Bounds on the lowest ²B₃u and ⁴B₁g levels of He₂H₂³⁺ (60° rhombus, R = 0.8 bohr)

Three electrons move in the continuum around fixed nuclei: He(1), H(1), He(2) and H(2) go round a rhombus of side R, whose angle at He(1) is 60°, where R = 0.8. In atomic units Ĥ = h₁ + h₂ + h₃ + 1/r₁₂ + 1/r₁₃ + 1/r₂₃, with h = −∇²/2 − 2/r_He(1) − 1/r_H(1) − 2/r_He(2) − 1/r_H(2). Energies omit the nuclear repulsion, 1/0.8 + 4·2/0.8 + 4/1.3856 ≈ 14.137. The point group is D2h, with He(1) at (0.69, 0, 0), H(1) at (0, 0.40, 0), He(2) at (−0.69, 0, 0) and H(2) at (0, −0.40, 0). In each of the sectors ²B₃u (transforming like x) and ⁴B₁g (transforming like xy), the levels are E₀ ≤ E₁ ≤ …, with each multiplet counted once. Enclose E₀.

Bounds are rounded outwards (lower ones and ρ down, upper ones up). Percentage gaps come from the printed numbers.

The simplest bound unites the centres. With the hydrogen-like g_A = −∇²/2 − 6/r_A, h = (1/3)g_He(1) + (1/6)g_H(1) + (1/3)g_He(2) + (1/6)g_H(2), so dropping the repulsion and filling each g's shells gives at least −40.5 for doublets (1s² 2s) and −27 for quartets (1s 2s 2p). The states of h below −0.92 are counted by the eigenvalues above 1 of its Birman–Schwinger kernel. Expanding that in 2024 Sturmians, with a bound on the rest, shows that eigenvalue number 30 is at most 0.964, so there are only 29: 7×ag + 5×b₃u + 5×b₂u + 5×b₁u + 2×b₁g + 2×b₂g + 2×b₃g + au. Gaussian orbitals |i⟩ approximate those, and 3×ag + b₁g + b₂g + b₃g + 2×b₂u + 2×b₃u + b₁u more allow for correlation. Bounds on their residuals prove h ≥ Σ eᵢ|i⟩⟨i| − 0.92(1 − P), where P projects on all 40. These are the main ones used below, with their radius about the centre of charge, their mean inverse distance from each kind of centre (which shows where they sit) and their e:

orbital | √⟨r²⟩ | ⟨1/r_He(1)⟩ | ⟨1/r_H(1)⟩ | e
1ag | 0.745 | 1.50 | 1.63 | −6.731
1b₃u | 0.983 | 1.64 | 1.13 | −4.933
1b₂u | 1.16 | 0.92 | 1.24 | −3.581
1b₁u | 1.28 | 0.86 | 0.94 | −3.240
2ag | 1.7 | 0.82 | 0.89 | −2.707
1b₁g | 1.9 | 0.68 | 0.67 | −2.048
2b₃u | 2.3 | 0.63 | 0.54 | −1.993
2b₂u | 2.6 | 0.49 | 0.59 | −1.722
3b₃u | 3.0 | 0.41 | 0.40 | −1.173
3b₂u | 3.0 | 0.40 | 0.39 | −1.162
4b₃u | 3.2 | 0.37 | 0.37 | −1.121
4b₂u | 3.3 | 0.35 | 0.36 | −1.088

Without repulsion a configuration has its bare energy, the sum of its e. Bazley's projection restores part of the repulsion: by Cauchy–Schwarz, 1/r₁₂ is at least the operator that is (Q r₁₂ Q)⁻¹ on a set Q of orbital pairs and 0 elsewhere. One use of it is to split Ĥ into pairs, as half the sum of hᵢ + hⱼ + 2/rᵢⱼ. Each term is then above −10.082 (³B₃u) as a triplet and −11.156 (¹Ag) as a singlet. That gives (3/4)(−10.082 − 11.156) ≥ −15.929 for doublets, which have on average 3/2 pairs of each kind, and (3/2)(−10.082) ≥ −15.123 for quartets, whose three pairs are all triplets. With the three projected repulsions kept together, a state with an electron outside P is only known to lie above the other two electrons' bound plus that electron's −0.92. That is a ceiling on the bounds, at −12.253 − 0.92 = −13.173 for doublets and −10.856 − 0.92 = −11.776 for quartets. With all pairs in Q, the sectors with the lowest bounds are:

sector | lowest configuration | bare | configurations | E₀ ≥
²B₃u | (1ag)² 1b₃u | −6.731 − 6.731 − 4.933 = −18.395 | 2779 | −15.351
²B₂u | (1ag)² 1b₂u | −6.731 − 6.731 − 3.581 = −17.043 | 2779 | −14.206
²B₁u | (1ag)² 1b₁u | −6.731 − 6.731 − 3.240 = −16.702 | 2694 | −13.986
²Ag | 1ag (1b₃u)² | −6.731 − 4.933 − 4.933 = −16.597 | 2922 | −13.792
²B₁g | (1ag)² 1b₁g | −6.731 − 6.731 − 2.048 = −15.510 | 2635 | −13.213
⁴B₁g | 1ag 1b₃u 1b₂u | −6.731 − 4.933 − 3.581 = −15.245 | 1259 | −12.911
⁴B₂g | 1ag 1b₃u 1b₁u | −6.731 − 4.933 − 3.240 = −14.904 | 1217 | −12.663
⁴B₃u | 1ag 1b₃u 2ag | −6.731 − 4.933 − 2.707 = −14.371 | 1253 | −12.367
⁴Ag | 1ag 1b₃u 2b₃u | −6.731 − 4.933 − 1.993 = −13.657 | 1266 | −11.929
⁴B₂u | 1ag 1b₃u 1b₁g | −6.731 − 4.933 − 2.048 = −13.712 | 1253 | −11.829

The next bare energies in ²B₃u are (1ag)² 2b₃u at −15.455, (1ag)² 3b₃u at −14.635 and (1ag)² 4b₃u at −14.583. The next bare energies in ⁴B₁g are 1ag 1b₃u 2b₂u at −13.386, 1ag 1b₃u 3b₂u at −12.826 and 1ag 1b₃u 4b₂u at −12.752. With Q limited to pairs of the lowest orbitals (67 s in all), the ceiling and the first two levels' bounds are:

orbitals | ²B₃u ceiling | E₀ ≥ | E₁ ≥ | ⁴B₁g ceiling | E₀ ≥ | E₁ ≥
2 | −13.305 | −15.646 | −14.379 | −11.850 | −14.512 | −12.653
3 | −13.295 | −15.635 | −14.369 | −11.850 | −13.093 | −12.653
4 | −13.289 | −15.629 | −14.363 | −11.850 | −13.093 | −12.653
6 | −13.260 | −15.558 | −14.334 | −11.823 | −13.057 | −12.626
9 | −13.255 | −15.527 | −13.509 | −11.814 | −13.026 | −12.617
13 | −13.250 | −15.521 | −13.504 | −11.814 | −13.009 | −12.057
29 | −13.239 | −15.495 | −13.399 | −11.806 | −12.990 | ceiling
34 | −13.203 | −15.429 | −13.352 | −11.792 | −12.954 | ceiling
40 | −13.173 | −15.351 | −13.307 | −11.776 | −12.911 | ceiling

For a normalized ψ of K symmetrized correlated Gaussians, λ = ⟨Ĥ⟩ is an upper bound and r = (Ĥ − λ)ψ is the residual. If λ < ρ ≤ E₁, then (Ĥ − E₀)(Ĥ − ρ) ≥ 0, which gives Temple's E₀ ≥ λ − ‖r‖²/(ρ − λ). Even with half its kinetic energy, h is certified to stay above −8.7. So with T the electrons' kinetic energy and any s > 0, Ĥ + c ≥ (T + s)/2 for c = 26.1 + s/2. Dividing the product by Ĥ + c discounts the residual's short wavelengths, and gives the weighted bound E₀ ≥ λ − μ(ρ + c)/(ρ − λ) for a certified μ ≥ 2⟨r|(T + s)⁻¹|r⟩. Both norms are rounded up far enough to cover the rounding of λ.

²B₃u has ρ = −13.307, s = 5 and c = 28.6:

K | λ | ‖r‖² | μ | Temple's bound | weighted bound | seconds
2 | −14.967 | 16.2 | 0.412 | −24.73 | −18.763 | 0.1
4 | −15.109 | 13.6 | 0.239 | −22.66 | −17.138 | 0.3
8 | −15.187 | 9.47 | 0.0991 | −20.23 | −15.994 | 0.6
16 | −15.223 | 5.93 | 0.0387 | −18.32 | −15.532 | 1.8
32 | −15.2372 | 3.29 | 0.0122 | −16.95 | −15.3339 | 6.3
64 | −15.2411 | 1.71 | 0.00308 | −16.126 | −15.2655 | 24
128 | −15.24224 | 0.888 | 0.000732 | −15.702 | −15.24803 | 95

In the last row ρ − λ = 1.93524, so the weighted bound subtracts 0.000732·15.293/1.93524 ≤ 0.00579.

⁴B₁g has ρ = −11.776, s = 5 and c = 28.6:

K | λ | ‖r‖² | μ | Temple's bound | weighted bound | seconds
2 | −12.654 | 12.5 | 0.314 | −26.9 | −18.671 | 0.2
4 | −12.773 | 9.43 | 0.168 | −22.24 | −15.608 | 0.4
8 | −12.835 | 6.78 | 0.0778 | −19.24 | −14.071 | 1.1
16 | −12.866 | 4.42 | 0.0278 | −16.93 | −13.296 | 3.1
32 | −12.876 | 2.36 | 0.00863 | −15.03 | −13.008 | 9.2
64 | −12.8797 | 1.55 | 0.00251 | −14.29 | −12.9180 | 32
128 | −12.88066 | 0.702 | 0.000563 | −13.517 | −12.88924 | 110

In the last row ρ − λ = 1.10466, so the weighted bound subtracts 0.000563·16.824/1.10466 ≤ 0.00858.

Here are the lower bounds together. In brackets is each one's gap to the best upper bound, relative to the ionization energy (the ion's ground energy, from a separate trial function, less this level's upper bound: −12.199 + 15.242 = 3.043 for ²B₃u) and the mean electron repulsion (2.232 for ⁴B₁g).

method | ²B₃u | ⁴B₁g
united centres | −40.5 (830%) | −27 (633%)
bare | −18.395 (104%) | −15.245 (106%)
pairs | −15.929 (23%) | −15.123 (100%)
Bazley, 40 orbitals | −15.351 (3.6%) | −12.911 (1.4%)
Temple | −15.702 (15%) | −13.517 (29%)
weighted | −15.24803 (0.19%) | −12.88924 (0.38%)
E₀ ∈ | [−15.24803, −15.24224] | [−12.88924, −12.88066]

⁴B₁g − ²B₃u is in [2.35300, 2.36737], and the first row whose bound on ⁴B₁g proves that order is "pairs". Adding at least 14.136 for the centres puts ²B₃u above −1.113, at least 3.734 above separated ground-state He + He⁺ + H⁺ + H⁺ (at most −(2 − 5/16)² − 2 ≤ −4.847, by a screened 1s² trial function). Adding at least 14.136 for the centres puts ⁴B₁g above 1.246, at least 5.746 above separated ground-state He⁺ + He⁺ + H + H⁺ (−2 − 2 − 1/2 = −4.5). The lowest doublet is ²B₃u, as the same methods give ²B₂u ≥ −14.206, ²B₁u ≥ −13.986, ²Ag ≥ −13.792 and at least −13.213 in every other sector. The lowest quartet is ⁴B₁g, as the same methods give ⁴B₂g ≥ −12.663, ⁴B₃u ≥ −12.367, ⁴Ag ≥ −11.929 and at least −11.829 in every other sector. The last trial functions have these means, which are not bounds (Σ runs over the electrons or their pairs, and equivalent centres are averaged):

state | kinetic energy | r₁₂ | Σ1/rᵢⱼ | Σ1/r_He(1) | Σ1/r_H(1)
²B₃u | 7.632 | 1.28 | 2.954 | 4.398 | 4.118
⁴B₁g | 7.739 | 1.56 | 2.232 | 3.865 | 3.695